Bose–Hubbard model on the chain of linked squares at filling 1

Each site of the infinite chain of linked squares (rings ABAB, each joined to the next by a link between A sites) holds any number of bosons, n = b†b. An A site (1/2 of all) has 2 ring bonds and 1 link bond, and a B site has 2 ring bonds.
H = −Σ_ring K_ij − ¼ Σ_link K_ij + Σ u_i, with K_ij = b_i†b_j + h.c. and u = 4n(n − 1), to which B sites add (3/2)n.
Bound e, the lowest energy per site at mean density ⟨n⟩ = 1.

Bounds and percentage ranges are rounded outwards (lower ends down, upper ends up). Gaps and other percentages come from the printed numbers.

Anderson's bound writes H as a sum of overlapping cluster Hamiltonians h, each at least its lowest level. A chemical potential handles the density: replacing u by v = u − 4.8n shifts e by −4.8. Each h conserves N = Σ n, so small N can be diagonalized (levels at or near the minimum are rounded down, to certified floors). For the tail of large N, h is bounded by a sum of one-site floors, since ±K_ij ≤ n_i + n_j.
A ring bond, from A to B, has h = −K₁₂ + (4/9)v₁ + ½v₂. On |0, 2⟩, |1, 1⟩, |2, 0⟩ it is [0.7, −√2, 0; −√2, −227/60, −√2; 0, −√2, −32/45]. For N = 0…3 the lowest levels are 0, −2.9205, −4.66246, −4.2688. For whole n the floor is (16/9)n² − (221/45)n ≥ 2n − 302/45 on A and 2n² − 4.65n ≥ 2n − 5.3 on B, so h ≥ 2N − 1081/90, which is at least −4.01112 from N = 4 on.
A link bond has h = −¼K₁₂ + (1/9)(v₁ + v₂). On |1, 1⟩, |2, 0⟩ (symmetrized) it is [−16/15, −1/2; −1/2, −8/45]. For N = 0…4 the lowest levels are 0, −0.7833, −1.2912, −1.2907, −0.9015. For whole n the floor is (4/9)n² − (221/180)n ≥ n − 161/60 on each end, so h ≥ N − 161/30, which is at least −0.36667 from N = 5 on.
So e ≥ 4.8 − 4.66246 + 1/4 × (−1.2912) ≥ −0.1853.

Trial states bound e from above. The best Gutzwiller product of one-site states that was found has probabilities P(0), P(1), … ≈ 0.075, 0.786, 0.136, 0.003, <0.001, … with |⟨b⟩| = 0.74 on A, and 0.144, 0.780, 0.075, 0.001, <0.001, … with |⟨b⟩| = 0.69 on B. From its unrounded amplitudes, on-site energy 1.59425 and hopping −1.09622 give e ≤ 0.4981. Products of clusters of 2 sites, holding 1/2 of the ring bonds, give 0.4093. A pair gas starts from n = 1 everywhere, with energy 0.75. Exciting a bond to the normalized first-order correction to its two sites costs Δ = 7.457 and 8, with matrix element τ = 1.966 and 1/2 on ring and link bonds. Let ψ be the square root of a distribution that excites disjoint bonds with weight y² each, y = 0.22 and 0.051. As ψ ≥ 0 and no off-diagonal element of H is positive, other hops can be dropped, and a bond that is excited with probability w adds at most w(Δ − 2τ/y). The monomer–dimer recursion gives w ≥ 0.04225 and 0.002174. With 1 and 1/4 bonds per site that adds at most −0.4463, so e ≤ 0.3037. Matrix-product states of bond dimension 2, 4, 8 and 12 give 0.3467, 0.2067, 0.1837 and 0.1828.

In the table, a cluster's bonds first have equal weights within a class, each with its share of its ends. Then each u, n and bond gets its own weight. The chemical potential is optimized for every entry. Sectors up to the listed N (lower for a row's smaller clusters) are certified one by one, on symmetric states, which hold the lowest level by Perron–Frobenius. A star is all the bonds at one site. A double star is a bond and every bond that touches it. 'With all neighbours' adds every adjacent site, and all bonds among them. A ball of radius 2 has the sites within two steps of one, and their bonds. An asterisk means that the tail's floor is reached, so a higher N could do better. Gaps from the reweighted bounds to 0.1828 are relative to T = 1.15, the size of the hopping energy in the matrix-product state.
clusters | sites | N ≤ | states in the largest sector | e ≥ (equal) | e ≥ (reweighted) | gap | seconds
bonds | 2, 2 | 24 | 25 | −0.1853 | −0.1842 | 32% | 0.1
stars | 4, 3 | 21 | 1078 | 0.0566 | 0.0997 | 7.2% | 1
4-rings + link bonds | 4, 2 | 10 | 91 | 0.1049 | 0.1058 | 6.7% | 0.09
double stars | 5, 6 | 23 | 14742 | 0.0966 | 0.1620* | 1.8% | 14
bonds with all neighbours | 5, 6 | 31 | 54264 | 0.1223 | 0.1703 | 1.1% | 32
4-rings with all neighbours | 6 | 31 | 101592 | 0.1638 | 0.1762 | 0.57% | 100
balls of radius 2 | 7, 6 | 21 | 93093 | 0.1469 | 0.1739* | 0.77% | 67

Once averaged over the lattice's symmetries, a state has the same ⟨n⟩, ⟨u⟩ and ⟨K⟩ throughout each class, and reweighting exploits that. The optimum of the equally weighted 4-rings with all neighbours has these uncertified averages:
part | averages | its best share of the class's u or K
α: 2 A sites of degree 3 | ⟨n⟩ = 1.05, ⟨u⟩ = 0.86 | 0.99
β: 2 B sites of degree 2 | ⟨n⟩ = 0.95, ⟨u⟩ = 1.89 | 1.00
γ: 2 A sites of degree 1 | ⟨n⟩ = 1.00, ⟨u⟩ = 0.06 | 0.01
4 ring bonds α–β | ⟨K⟩ = 1.16 | 1.00
2 link bonds α–γ | ⟨K⟩ = 0.42 | 1.00
After reweighting, ⟨u⟩ = 0.83 on A sites, ⟨u⟩ = 1.88 on B sites, ⟨K⟩ = 1.14 on ring bonds and ⟨K⟩ = 0.55 on link bonds. Leaving the weights of n or of u unoptimized gives 0.1731 or 0.1680. With all weights free, also making equivalent sites agree on every P(n) up to n = 4 adds nothing visible. At the reweighted optimum (0.1762) the 6-site cluster has N = 6 and 7 with weights 0.91 and 0.09. Thus 0.1762 ≤ e ≤ 0.1828, and the Gutzwiller bound is too high by 27% to 28% of T.

With the hopping scaled by s, using reweighted 4-rings + link bonds:
s | e ≥ | Gutzwiller e ≤ | its largest |⟨b⟩|
1/4 | 0.7120 | 0.7500 | 0
1/2 | 0.5940 | 0.7500 | 0
3/4 | 0.3903 | 0.7120 | 0.52
5/4 | −0.2432 | 0.1857 | 0.83
3/2 | −0.6379 | −0.1809 | 0.88
2 | −1.5113 | −1.0056 | 0.94
As e is concave in s, the true hopping energy at s = 1 is at least (−0.6379 − 0.1828)/0.5 = −1.6414 and at most (0.1828 − 0.3903)/0.25 = −0.83.